Contact forces on a line: energy bounds for AABBC with masses 4 : 1 : 1

Particles on a continuous line, at zero total momentum, have H = Σpᵢ²/2mᵢ − Σgᵢⱼ δ(xᵢ − xⱼ), with ħ = 1, masses m_A = 4, m_B = 1 and m_C = 1, and couplings g_AA = 1, g_AB = 3, g_AC = 4, g_BB = 3 and g_BC = 3. Like particles are bosons. Bound the bottom E of the spectrum of AABBC, and test its stability.

Bounds given as decimals are rounded outwards (lower ones down, upper ones up), and decimal values of ε down. Percentages come from the printed numbers.

Pairs. If the kinetic energy is shared out as Σaᵢⱼpᵢⱼ², with pᵢⱼ conjugate to xᵢ − xⱼ, each attractive pair contributes at least −g²/4a. With μ the reduced mass, the naive a = 1/(8μ) drops the pairs' overall motion, and Hall and Post's a = (mᵢ + mⱼ)/(2μΣm) does not. Their optimized version also mixes spectators' momenta into each pᵢⱼ (particles are numbered alphabetically). Percentages are gaps to the best upper bound, relative to its size.
The attractive pairs AA, AB, AC, BB and BC get a = (1/16, 5/32, 5/32, 1/4, 1/4) and E ≥ −4 + 4 × (−72/5) + 2 × (−128/5) − 9 + 2 × (−9) = −699/5 (102%), or a = (2/11, 25/88, 25/88, 2/11, 2/11) and E ≥ −11/8 + 4 × (−198/25) + 2 × (−352/25) − 99/8 + 2 × (−99/8) = −4917/50 (42%). With p₁₂ = (p₁ − p₂)/2, p₁₃ = (p₁ − p₃)/2 + (11/58)p₂ + (6/29)p₄ + (13/58)p₅, p₁₅ = (p₁ − p₅)/2 + (7/50)p₂ + (9/50)(p₃ + p₄), p₃₄ = (p₃ − p₄)/2 and p₃₅ = (p₃ − p₅)/2 − (1/19)(p₁ + p₂) − (3/76)p₄, the shares can be a = (0.06576, 0.2625, 0.3206, 0.3065, 0.2899), rounded down, and E ≥ −85.91 (24%).

Orderings. Cut space into the orderings of the particles, and split each contact's g into shares y and y′ for the two orderings that meet there. In one ordering, give the particles numbers u that step up by y from left to right. Completing the squares |∂ᵢΨ + 2mᵢuᵢΨ|², with Σmu shifted to 0, absorbs those shares and leaves the energy ε = −2[Σmu² − (Σmu)²/Σm], so E ≥ min ε. One choice is y = g/2. Another is Barta's, 2mᵢuᵢ = −∂ᵢ ln ψ for ψ = exp(−Σκᵢⱼ|xᵢ − xⱼ|) with κ = μg, and then ε is ψ's local energy. Mirror images are counted together.
Here κ = 2 (AA), 12/5 (AB), 16/5 (AC), 3/2 (BB) and 3/2 (BC).
ordering | ε for y = g/2 | 2mu from ψ | its ε
AABBC | −617/11 | −10, −6, 9/5, 24/5, 47/5 | −1858/25
AABCB | −617/11 | −10, −6, 9/5, 32/5, 39/5 | −1738/25
AACBB | −785/11 | −10, −6, 17/5, 24/5, 39/5 | −1618/25
ABABC | −927/11 | −10, −3, −6/5, 24/5, 47/5 | −1822/25
ABACB | −1071/11 | −10, −3, −6/5, 32/5, 39/5 | −1702/25
ABBAC | −1277/11 | −10, −3, 0, 18/5, 47/5 | −314/5
ABBCA | −1961/11 | −10, −3, 0, 3, 10 | −34
ABCAB | −1455/11 | −10, −3, 0, 26/5, 39/5 | −254/5
ABCBA | −153 | −10, −3, 0, 3, 10 | −34
ACABB | −1379/11 | −10, −3, 2/5, 24/5, 39/5 | −1474/25
ACBAB | −1439/11 | −10, −3, 0, 26/5, 39/5 | −254/5
BAABC | −357/11 | −39/5, −26/5, −6/5, 24/5, 47/5 | −2242/25
BAACB | −463/11 | −39/5, −26/5, −6/5, 32/5, 39/5 | −2122/25
BABAC | −863/11 | −39/5, −26/5, 0, 18/5, 47/5 | −398/5
BACAB | −113 | −39/5, −26/5, 0, 26/5, 39/5 | −338/5
BBAAC | −37 | −39/5, −24/5, −2/5, 18/5, 47/5 | −2194/25
Halving is limited by ABBCA, where u = (0, 3/2, 3, 9/2, 13/2) and E ≥ −2[401/2 − 35²/11] = −1961/11 (157%). Barta's choice is limited by BAABC, and gives E ≥ −2242/25 (30%).

Best shares. Maximizing min ε, with y + y′ ≥ g at each contact, is a convex problem, whose solution is rounded here. The last column compares its multipliers with the orderings' probabilities in the best one-term trial state, each rounded so that they add up to 1.
ordering | y | ε | probability
AABBC | 0.5, 1.67, 1.5, 2.03 | −70.01 | 0.051 / 0.047
AABCB | 0.5, 1.68, 2.14, 0.97 | −70.23 | 0.057 / 0.054
AACBB | 0.5, 2.48, 0.86, 1.5 | −69.83 | 0.061 / 0.063
ABABC | 0.29, 1.33, 2.2, 2.05 | −70.01 | 0.056 / 0.053
ABACB | 0.31, 1.32, 2.86, 0.95 | −69.89 | 0.063 / 0.061
ABBAC | 0.33, 1.5, 0.8, 3.32 | −69.96 | 0.047 / 0.053
ABBCA | 0.33, 1.5, 1.41, 0.68 | −70.05 | 0.025 / 0.038
ABCAB | 0.33, 1.49, 1.14, 2.65 | −70.04 | 0.050 / 0.061
ABCBA | 0.35, 1.59, 1.59, 0.35 | −70.33 | 0.012 / 0.019
ACABB | 0.5, 1.52, 2.13, 1.5 | −70.02 | 0.065 / 0.071
ACBAB | 0.61, 1.51, 0.87, 2.67 | −70.03 | 0.050 / 0.061
BAABC | 2.71, 0.5, 2.23, 2.12 | −70.06 | 0.101 / 0.086
BAACB | 2.69, 0.5, 3, 0.88 | −69.95 | 0.114 / 0.098
BABAC | 2.67, 0.85, 0.77, 3.39 | −69.90 | 0.090 / 0.086
BACAB | 2.67, 1, 1, 2.67 | −69.88 | 0.049 / 0.049
BBAAC | 1.5, 2.15, 0.5, 3.5 | −69.89 | 0.109 / 0.100
So E ≥ −70.33, and with six decimals in y, E ≥ −69.98 (1.1%, 0.1 s).

Upper bounds. The state exp(−Σ c × gap between neighbours) is continuous if each rate c depends only on the two groups that the gap separates, and an ordering then has weight Π1/c, as does its mirror image.
Barta's ψ has c = 10 (A|ABBC), 39/5 (B|AABC), 47/5 (C|AABB), 16 (AA|BBC), 13 (AB|ABC), 13 (AC|ABB), 63/5 (BB|AAC) and 71/5 (BC|AAB), and the weighted mean of its ε gives E ≤ −67.49. Rates (12, 7.5, 8.6, 16, 14, 14, 12, 14) give −68.71, and a sum of six such terms gives −69.24 (11 s).

Result. The same method bounds the fragments, whose energies are the break-up thresholds. For the whole cluster, −69.98 ≤ E ≤ −69.24. The thresholds obey E(AABC) ≥ −38.96, E(ABBC) ≥ −33.30, E(AABB) ≥ −30.26 and E(AAC) + E(BB) ≥ −21.07, and the rest are no lower than the last, so AABBC is stable by at least 30.